Building a superpotential for a Woods–Saxon well, one function at a time

In the continuum in three dimensions, H = −21∇² + V(r), in MeV and fm, with V(r) = −50/(1 + e^((r − 7)/0.8)). Bound the lowest level E with ℓ = 2 and with ℓ = 4 by factorizing H. Errors are relative to the binding energy.

Bounds are rounded outwards (lower ones down, upper ones up). Errors come from the printed numbers, unless stated otherwise.

For ℓ = 2 and any φ(r), let A = d/dr − 3/r + φ. On reduced radial functions H = 21A†A + L, where L = V + 21(φ′ + 6φ/r − φ²), so E ≥ inf L (Barta), as A†A ≥ 0. If the solution of Au = 0 has a finite norm and energy, it gives the upper bound ⟨L⟩. Maximizing inf L is a convex problem. Of 27 candidate terms, each step adds the one that does best and can be rounded and proved in interval arithmetic, with near ties going to the shorter formula. A few of the others, picked by rank, are compared with it, using unrounded and uncertified optima. The tables give each step's bounds, L at a few radii, and the time to round and prove the lower bound. Errors are measured from the middle of the node count's interval.

1. Alone, r/(400 + r²) leaves an error of 7.5%. Using r e^(−0.0025r²) instead would make it about the same, and using r e^(−0.05r) instead would make it 1.2 times as large. With φ = 58r/(400 + r²), L = −50/(1 + e^(1.25r − 8.75)) + 8526/(400 + r²) − 73080r²/(400 + r²)² ≥ −36.3, tightest at r ≈ 4.9. Here u = r³ (400 + r²)⁻²⁹.
2. Adding r e^(−0.04r²) removes 7.9% of the error. That gain would be 75% as large with r/√(4 + r²), under 1% with 1/√r and under 1% with a constant. With φ = 58r/(400 + r²) − 0.03r e^(−0.04r²), L = −50/(1 + e^(1.25r − 8.75)) − 4.41e^(−0.04r²) + 0.0504r²e^(−0.04r²) − 0.0189r²e^(−0.08r²) + 8526/(400 + r²) + 73.08r²e^(−0.04r²)/(400 + r²) − 73080r²/(400 + r²)² ≥ −36.1, tightest at r ≈ 4.7. Here u = r³ (400 + r²)⁻²⁹ exp(−0.375e^(−0.04r²)).
3. Adding r/(25 + r²) removes 78% of the error. That gain would be 94% as large with r e^(−0.2r), 10% with 1/(20 + r) and under 1% with a constant. With φ = −48r/(400 + r²) − 0.93r e^(−0.04r²) + 30.3r/(25 + r²), φ′ = 48(20 + r)(r − 20)/(400 + r²)² + 0.0372(2r² − 25)e^(−0.04r²) − 30.3(5 + r)(r − 5)/(25 + r²)² and L ≥ −34.28, tightest at r ≈ 3.2 and 5.5.

A validated node count gives −33.782 < E < −33.781.
step | lower | error | upper | error | L(2) | L(3.4) | L(4.6) | L(5.7) | L(8) | time
1 | −36.3 | 7.5% | −32.86 | 2.7% | −30.6 | −33.7 | −36.1 | −34.8 | −14.5 | 30 ms
2 | −36.1 | 6.9% | −32.4 | 4.1% | −33.6 | −34.9 | −36.0 | −34.1 | −13.8 | 60 ms
3 | −34.28 | 1.5% | u ∉ L² | – | −32.45 | −34.24 | −33.90 | −34.22 | −25.46 | 0.1 s

Refitting without one term multiplies the final unrounded error by 1.1 (r/(400 + r²)), 5.0 (r e^(−0.04r²)) and 4.7 (r/(25 + r²)). At step 3 the dual optimum (uncertified), the lowest-energy distribution that these terms can't rule out, puts probabilities 0.39 and 0.61 at r ≈ 3.18 and 5.53. Its ⟨r⟩ ≈ 4.61 and ⟨V⟩ ≈ −45.6 compare with the true 4.58 and −45.5.

For ℓ = 4, L = V + 21(φ′ + 10φ/r − φ²).

1. Alone, r e^(−0.0025r²) leaves an error of 18%. Using r/(100 + r²) instead would make it 1.2 times as large, and using r e^(−0.1r) instead would make it 1.3 times as large. With φ = 0.166r e^(−0.0025r²), L = 38.346e^(−0.0025r²) − 0.01743r²e^(−0.0025r²) − 0.578676r²e^(−0.005r²) − 50/(1 + e^(1.25r − 8.75)) ≥ −23.6, tightest at r ≈ 5.2 and 16.
2. Adding r/(400 + r²) removes 14% of the error. That gain would be 95% as large with r/√(400 + r²). With φ = 0.3r e^(−0.0025r²) − 48r/(400 + r²), L = 69.3e^(−0.0025r²) − 0.0315r²e^(−0.0025r²) − 1.89r²e^(−0.005r²) − 50/(1 + e^(1.25r − 8.75)) − 11088/(400 + r²) + 604.8r²e^(−0.0025r²)/(400 + r²) − 46368r²/(400 + r²)² ≥ −23.1, tightest at r ≈ 5.4 and 15.

A validated node count gives −20.02 < E < −20.01.
step | lower | error | upper | error | L(3) | L(4.3) | L(5.3) | L(6.5) | L(8) | time
1 | −23.6 | 18% | u ∉ L² | – | −17.3 | −21.8 | −23.5 | −18.5 | −6.3 | 30 ms
2 | −23.1 | 15% | u ∉ L² | – | −15.0 | −20.5 | −23.0 | −19.2 | −8.2 | 50 ms

At step 2 the dual optimum (uncertified), the lowest-energy distribution that these terms can't rule out, puts probabilities 0.947, 0.048 and 0.005 at r ≈ 5.40, 14.6 and 44.7. Its ⟨r⟩ ≈ 6.04 and ⟨V⟩ ≈ −41.7 compare with the true 5.37 and −41.3.